A one-dimensional cluster ABCD with contact forces

The real line holds one particle A of mass 1, one particle B of mass 4, one particle C of mass 2 and one particle D of mass 2. H = Σpᵢ²/2mᵢ + Σgᵢⱼδ(xᵢ − xⱼ) over six pairs (ħ = 1), where g(AB) = 0, g(AC) = −1, g(AD) = 0, g(BC) = −1, g(BD) = −1 and g(CD) = −1. Is ABCD stable, and where is the bottom E of its spectrum?

Decimal bounds, including those on the margin of stability, are rounded outwards (lower ones down, upper ones up). Percentages come from the printed bounds.

A pair of reduced mass μ has the cusp exp(−κ|x|), with κ = −μg: κ(AB) = 0 × 4/5 = 0, κ(AC) = 1 × 2/3 = 2/3, κ(AD) = 0 × 2/3 = 0, κ(BC) = 1 × 4/3 = 4/3, κ(BD) = 1 × 4/3 = 4/3 and κ(CD) = 1 × 1 = 1. So AC is bound at −½ × 2/3 × 1 = −1/3, BC is bound at −½ × 4/3 × 1 = −2/3, BD is bound at −½ × 4/3 × 1 = −2/3 and CD is bound at −½ × 1 × 1 = −1/2.

Hall–Post: the internal kinetic energy is the sum of the pairs' relative ones with weights (mᵢ + mⱼ)/9, and each weight divides that pair's energy. That gives E ≥ −(1/3)/(1/3) − (2/3)/(2/3) − (2/3)/(2/3) − (1/2)/(4/9) = −33/8 = −4.1250.

Barta: E is at least the least Hψ/ψ of any positive ψ. The product ψ of the six cusps cancels every δ, and decays in each gap at the rate a = Σκ of the pairs spanning it. With vᵢ = −∂ᵢ ln ψ/mᵢ, the twelve orderings up to reflection have
ordering | a | v | Hψ/ψ = −Σ½mv² | probability
ABCD | 2/3, 10/3, 7/3 | −2/3, −2/3, 1/2, 7/6 | −49/18 | 7/55
ABDC | 2/3, 10/3, 3 | −2/3, −2/3, 1/6, 3/2 | −61/18 | 49/495
ACBD | 2/3, 7/3, 7/3 | −2/3, −5/6, 0, 7/6 | −41/18 | 2/11
ACDB | 2/3, 7/3, 8/3 | −2/3, −5/6, −1/6, 2/3 | −11/6 | 7/44
ADBC | 2/3, 3, 3 | −2/3, −7/6, 0, 3/2 | −23/6 | 98/891
ADCB | 2/3, 3, 8/3 | −2/3, −7/6, 1/6, 2/3 | −5/2 | 49/396
BACD | 8/3, 10/3, 7/3 | −2/3, −2/3, 1/2, 7/6 | −49/18 | 7/220
BADC | 8/3, 10/3, 3 | −2/3, −2/3, 1/6, 3/2 | −61/18 | 49/1980
BCAD | 8/3, 3, 7/3 | −2/3, −1/6, 2/3, 7/6 | −5/2 | 7/198
BDAC | 8/3, 7/3, 3 | −2/3, 1/6, −2/3, 3/2 | −61/18 | 7/198
CABD | 3, 7/3, 7/3 | −3/2, 2/3, 0, 7/6 | −23/6 | 4/99
CBAD | 3, 3, 7/3 | −3/2, 0, 2/3, 7/6 | −23/6 | 28/891
The least value, in ADBC, CABD and CBAD, proves E ≥ −23/6 ≥ −3.8334. The probabilities go as 1/Πa, and averaging gives E ≤ −61/22 ≤ −2.7727.

The v need not be a gradient. Squaring ∂ᵢ + mᵢvᵢ proves E ≥ −max Σ½mv² whenever the separation speeds of two neighbours, before and after their exchange, add up to at least −2g: 0 for AB, 2 for AC, 0 for AD, 2 for BC, 2 for BD and 2 for CD. The optimum rounds to this, with v reversed and negated in mirror images.
ordering | v | Σ½mv²
ABCD | −0.72, −0.64, 0.36, 1.28 | 2.8464
ABDC | −0.64, −0.63, 0.26, 1.34 | 2.8618
ACBD | −1.04, −0.9, 0.1, 1.22 | 2.8592
ACDB | −1.11, −0.97, −0.08, 0.8 | 2.84335
ADBC | −0.64, −1.05, 0.06, 1.24 | 2.8521
ADCB | −0.78, −1.14, −0.03, 0.79 | 2.8529
BACD | −0.65, −0.73, 0.43, 1.25 | 2.85885
BADC | −0.62, −0.63, 0.18, 1.36 | 2.84925
BCAD | −0.77, −0.04, 0.8, 1.16 | 2.853
BDAC | −0.67, 0.27, −0.54, 1.32 | 2.8589
CABD | −1.27, 0.59, −0.03, 1.03 | 2.84965
CBAD | −1.29, −0.02, 0.6, 1.01 | 2.865
In ACBD, for instance, AC has 0.14 + 1.86 = 2 with CABD, CB has 1 + 1 = 2 with ABCD and BD has 1.12 + 0.88 = 2 with ACDB. Hence E ≥ −2.865.

For an upper bound, let the rate in a gap depend freely on the two groups that it separates: a = 0.81 for A–BCD, 2.9 for B–ACD, 2.8 for C–ABD, 2.4 for D–ABC, 3.3 for AB–CD, 2.6 for AC–BD and 3 for AD–BC.
ordering | probability, rounded to sum to 1 | v | Σ½mv² | contacts Σga
ABCD | 0.1275 | −0.81, −0.6225, 0.45, 1.2 | 2.746 | −3.3 − 2.4 = −5.7
ABDC | 0.1092 | −0.81, −0.6225, 0.25, 1.4 | 3.126 | −3.3 − 2.8 = −6.1
ACBD | 0.1618 | −0.81, −0.895, 0.05, 1.2 | 2.574 | −0.81 − 2.6 − 2.4 = −5.81
ACDB | 0.1339 | −0.81, −0.895, −0.15, 0.725 | 2.203 | −0.81 − 2.6 − 2.9 = −6.31
ADBC | 0.1202 | −0.81, −1.095, 0.05, 1.4 | 3.492 | −3 − 2.8 = −5.8
ADCB | 0.1160 | −0.81, −1.095, 0.05, 0.725 | 2.581 | −3 − 2.9 = −5.9
BACD | 0.0356 | −0.725, −0.4, 0.45, 1.2 | 2.774 | −3.3 − 2.4 = −5.7
BADC | 0.0305 | −0.725, −0.4, 0.25, 1.4 | 3.154 | −2.8
BCAD | 0.0392 | −0.725, −0.05, 0.6, 1.2 | 2.674 | −2.9 − 3 = −5.9
BDAC | 0.0387 | −0.725, 0.15, −0.2, 1.4 | 3.054 | −2.9 − 2.8 = −5.7
CABD | 0.0468 | −1.4, 0.2, 0.05, 1.2 | 3.425 | −2.8 − 2.4 = −5.2
CBAD | 0.0406 | −1.4, −0.05, 0.6, 1.2 | 3.585 | −2.8
The unrounded entries give E ≤ −2.8109, and sums of 3, 8 and 24 such functions give −2.8176, −2.8246 and −2.8270 (1.1 s).

Against E ≤ −2.8270, relative gaps are 46% for Hall–Post, 36% for Barta and 0.94% for the unrounded v, whose bound is −2.8536 (30 ms). Uncertified, the optimum's multipliers (and the trial state) give probability 0.145 (0.156) to ACBD, 0.139 (0.129) to ADBC and 0.125 (0.126) to ABCD, the trial state's three likeliest orderings, while ⟨δ⟩ is 0.57 (0.60) for AB, 0.78 (0.74) for AC, 0.54 (0.57) for AD, 1.74 (1.73) for BC, 1.71 (1.72) for BD and 1.48 (1.47) for CD.

The same bound on the fragments gives thresholds of at least −2.4445 for A + BCD, at least −1.0565 for D + ABC, −1 for AC + BD, at least −0.8699 for B + ACD, at least −0.6667 for C + ABD, −2/3 for AD + BC and −1/2 for AB + CD. So ABCD is stable, by at least 0.3825, or about 14% of |E|.